Valence bonds for a Heisenberg magnet on a star with five arms

Site i has spin sᵢ and spin vector Sᵢ (ħ = 1). Enclose the lowest level E₀ of total spin 0, for
  (a) H = S₁·S₂ + S₁·S₃ + S₁·S₄ + S₁·S₅ + S₁·S₆, with all spins 1/2
  (b) H = −S₁·S₂ + 2S₁·S₃ + 2S₁·S₄ + 2S₁·S₅ + 2S₁·S₆, with all spins 1/2
  (c) H = S₁·S₂ + 2S₁·S₃ + S₁·S₄ + S₁·S₅ + 2S₁·S₆, with all spins 1/2
  (d) H = S₁·S₂ + 2S₁·S₃ + 2S₁·S₄ + 2S₁·S₅ + 2S₁·S₆, with all spins 1/2

(a) Let (i j) be the singlet ↑ᵢ↓ⱼ − ↓ᵢ↑ⱼ. A basis is a = (1 2)(3 4)(5 6), b = (1 6)(2 3)(4 5), c = (1 2)(3 6)(4 5), d = (1 4)(2 3)(5 6), e = (1 6)(2 5)(3 4). The operator Tᵢⱼ = ½ − 2Sᵢ·Sⱼ is 1 minus the swap, and crossed bonds reduce by (1 3)(2 4) = (1 2)(3 4) + (1 4)(2 3). It turns a, b, c, d, e into
  T₁₂: 2a, −c, 2c, −a, −a
  T₁₃: a + d, b + c, b + c, a + d, −a − b − c − d
  T₁₄: −d, −d, a + b + c + d + e, 2d, a + b + c + d + e
  T₁₅: a + e, b + d, −a − b − d − e, b + d, a + e
  T₁₆: −e, 2b, −b, −b, 2e
Here H = 5/4 + K/2 with K = −T₁₂ − T₁₃ − T₁₄ − T₁₅ − T₁₆, and
  Ka = −4a
  Kb = −4b
  Kc = −4c
  Kd = −4d
  Ke = −4e

The characteristic polynomial is x⁵ + 20x⁴ + 160x³ + 640x² + 1280x + 1024 = (x + 4)⁵. The lowest root is −4. Hence E₀ = −3/4 = −0.75. The best single pairing, (1 6)(2 3)(4 5), has −3/4, and is exact.

(b) Here H = 7/4 + K/2 with K = T₁₂ − 2T₁₃ − 2T₁₄ − 2T₁₅ − 2T₁₆, and
  Ka = −2a
  Kb = −8b − 3c
  Kc = −2c
  Kd = −3a − 8d
  Ke = −3a − 8e

The characteristic polynomial is x⁵ + 28x⁴ + 292x³ + 1376x² + 2816x + 2048 = (x + 2)²(x + 8)³. The lowest root is −8. Hence E₀ = −9/4 = −2.25. The best single pairing, (1 6)(2 3)(4 5), has −3/2, so resonance supplies about 33% of E₀. An eigenvector is 2b + c.

(c) Here H = 7/4 + K/2 with K = −T₁₂ − 2T₁₃ − T₁₄ − T₁₅ − 2T₁₆, and
  Ka = −5a − d + e
  Kb = −7b − c
  Kc = −5c
  Kd = −a + b − 5d
  Ke = a + b + c + d − 6e

The characteristic polynomial is x⁵ + 28x⁴ + 310x³ + 1696x² + 4585x + 4900 = (x + 4)(x + 5)²(x + 7)². The lowest root is −7. Hence E₀ = −7/4 = −1.75. The best single pairing, (1 6)(2 3)(4 5), has −3/2, so resonance supplies about 14% of E₀. An eigenvector is 2b + c.

(d) Here H = 9/4 + K/2 with K = −T₁₂ − 2T₁₃ − 2T₁₄ − 2T₁₅ − 2T₁₆, and
  Ka = −6a
  Kb = −8b − c
  Kc = −6c
  Kd = −a − 8d
  Ke = −a − 8e

The characteristic polynomial is x⁵ + 36x⁴ + 516x³ + 3680x² + 13056x + 18432 = (x + 6)²(x + 8)³. The lowest root is −8. Hence E₀ = −7/4 = −1.75. The best single pairing, (1 6)(2 3)(4 5), has −3/2, so resonance supplies about 14% of E₀. An eigenvector is 2b + c.